Is there a gap in a qutrit chain with the moves 01 ↔ 10, 02 ↔ 20 and 11 ↔ 12?

Each site of an infinite chain has the states |0⟩, |1⟩, |2⟩, and H = Σhᵢ, where hᵢ acts on 2 consecutive sites as P₁ + P₂ + 2P₃ + P₄, with orthogonal projectors on
P₁: 2|01⟩ − |10⟩
P₂: 3|02⟩ − 2|20⟩
P₃: 2|11⟩ − 3|12⟩
P₄: |21⟩
Bound Δ, the infimum of the positive spectrum over all finite defects and domain walls between zero-energy states.

All bounds are rounded outwards (lower ones down, upper ones up). The percentage width comes from the printed bounds, as does the percentage after “at least”, which is rounded down.

The moves conserve the count N(1) + N(2). Up to period 3, the repeating patterns on which no term acts are 0 and 2.

Upper bounds. H maps a finite defect in such patterns only to other shapes and positions of it, and any positive level among these is at least Δ (z is the Bloch phase per step, tried at ±1). A search of hundreds of defects for low levels gave these examples:
- …000 1 000… only hops, in steps of 1. On it 5H = 5 − 2z − 2z⁻¹. At z = 1 this is 1/5.
- …000 2 000… only hops, in steps of 1. On it 13H = 13 − 6z − 6z⁻¹. At z = 1 this is 1/13.

On 3 sites, h₁+h₂ splits the strings on which it acts into connected classes:
001 010 100: [[4,−2,0], [−2,5,−2], [0,−2,1]]/5, eigenvalues 0, 3/5, 7/5
002 020 200 (and 1 more with this spectrum): [[9,−6,0], [−6,13,−6], [0,−6,4]]/13, eigenvalues 0, 7/13, 19/13
011 012 101 102 110 120: [[92,−60,−26,0,0,0], [−60,142,0,−26,0,0], [−26,0,65,0,−26,0], [0,−26,0,58,0,−30], [0,0,−26,0,53,−60], [0,0,0,−30,−60,110]]/65, eigenvalues 0.000499, 0.605, 0.724, 1.39, …
021 201 210: [[110,−30,0], [−30,72,−26], [0,−26,78]]/65, characteristic polynomial (x − 2)(65x² − 130x + 56), eigenvalues (65 − 3√65)/65, (65 + 3√65)/65, 2
111 112 121 122: [[16,−12,−12,0], [−12,26,0,−12], [−12,0,31,0], [0,−12,0,18]]/13, characteristic polynomial 2197x⁴ − 15379x³ + 33800x² − 23660x + 2592, eigenvalues 0.133, 1.07, 2.54, 3.26
211 212: [[21,−12], [−12,31]]/13, eigenvalues 1, 3
221: 1

A short certificate, checked exactly, is M = 0.2{h₁,h₂} + 0.8{h₂,h₃} + {h₁,h₃} + ΣᵢΣ_P aᵢ(P) g(P) Pᵢ ≥ 0, where h = Σg(P) P:
projector | g | a₁, a₂, a₃ | g − Σa
P₁ | 1 | 0.15, 0.55, 0.23 | 0.07
P₂ | 1 | 0.1, 0.45, 0.38 | 0.07
P₃ | 2 | 0.35, 1.2, 0.38 | 0.07
P₄ | 1 | 0.05, 0.6, 0.28 | 0.07
The anticommutators have total weight 1 at each distance up to 2, as in H², and farther terms commute and have products ≥ 0. So the translates of M add up to at most H² − 0.07H, and Δ ≥ 0.07.

Lower bounds. Let εₘ be the least nonzero level of m consecutive terms with open ends. Terms more than 1 apart commute, so their products are ≥ 0, and ‖h‖ ≤ 2. Squaring the block and adding its translates, as Knabe did, then gives Δ ≥ (mεₘ − 2)/(m − 1), which no length below makes positive. More flexibly, a semidefinite program makes Σᵢⱼhᵢhⱼ/(m − |i − j|) − γΣhᵢ/m + Y⊗1 − 1⊗Y ≥ 0 on the block, where Y acts on the excited states of m − 1 terms, within each class of strings that they connect. Over all translates Y cancels and only distant products are missing, so H² ≥ γH and Δ ≥ γ.
m | largest matrix | εₘ ≥ | in the class of | unknowns in Y | γ | seconds
2 | 6 | 0.000499 | 011 | 4 | fails (≈ −0.81) | 0.02
3 | 16 | 0.000588 | 0011 | 50 | 0.0769230 | 0.07
4 | 40 | 0.000601 | 00011 | – | not run | 0.02
5 | 120 | 0.000601 | 000011 | – | not run | 0.06
6 | 336 | 0.000600 | 0000011 | – | not run | 0.2

What mattered at m = 3. Each version of that inequality is limited by a worst block state (uncertified), whose products at distance 0, 1, … add up to about the best γ, in units of its energy. With Y = 0 it has 48, 46, 6% of its energy on successive terms, whereas Y forces equal shares.
version | % of its energy in the leading parts of h | products by distance | γ
Y = 0 | P₁: 60, P₃: 31, P₂: 9 | 1.310, −1.967, 0.056 | none
no products beyond distance 1 | P₂: 100 | 1.0000, −0.9231 | 0.0769230
full | P₂: 100 | 1.0000, −0.9231, ≈0 | 0.0769230

So 0.0769230 ≤ Δ ≤ 1/13, a width of under 0.001% of the upper bound. The level ε₆ ≤ 0.000601, with 45, 44, 9, 2, <1, <1% of its energy on successive terms, lies at least 99% below Δ: the ends put it inside the bulk gap.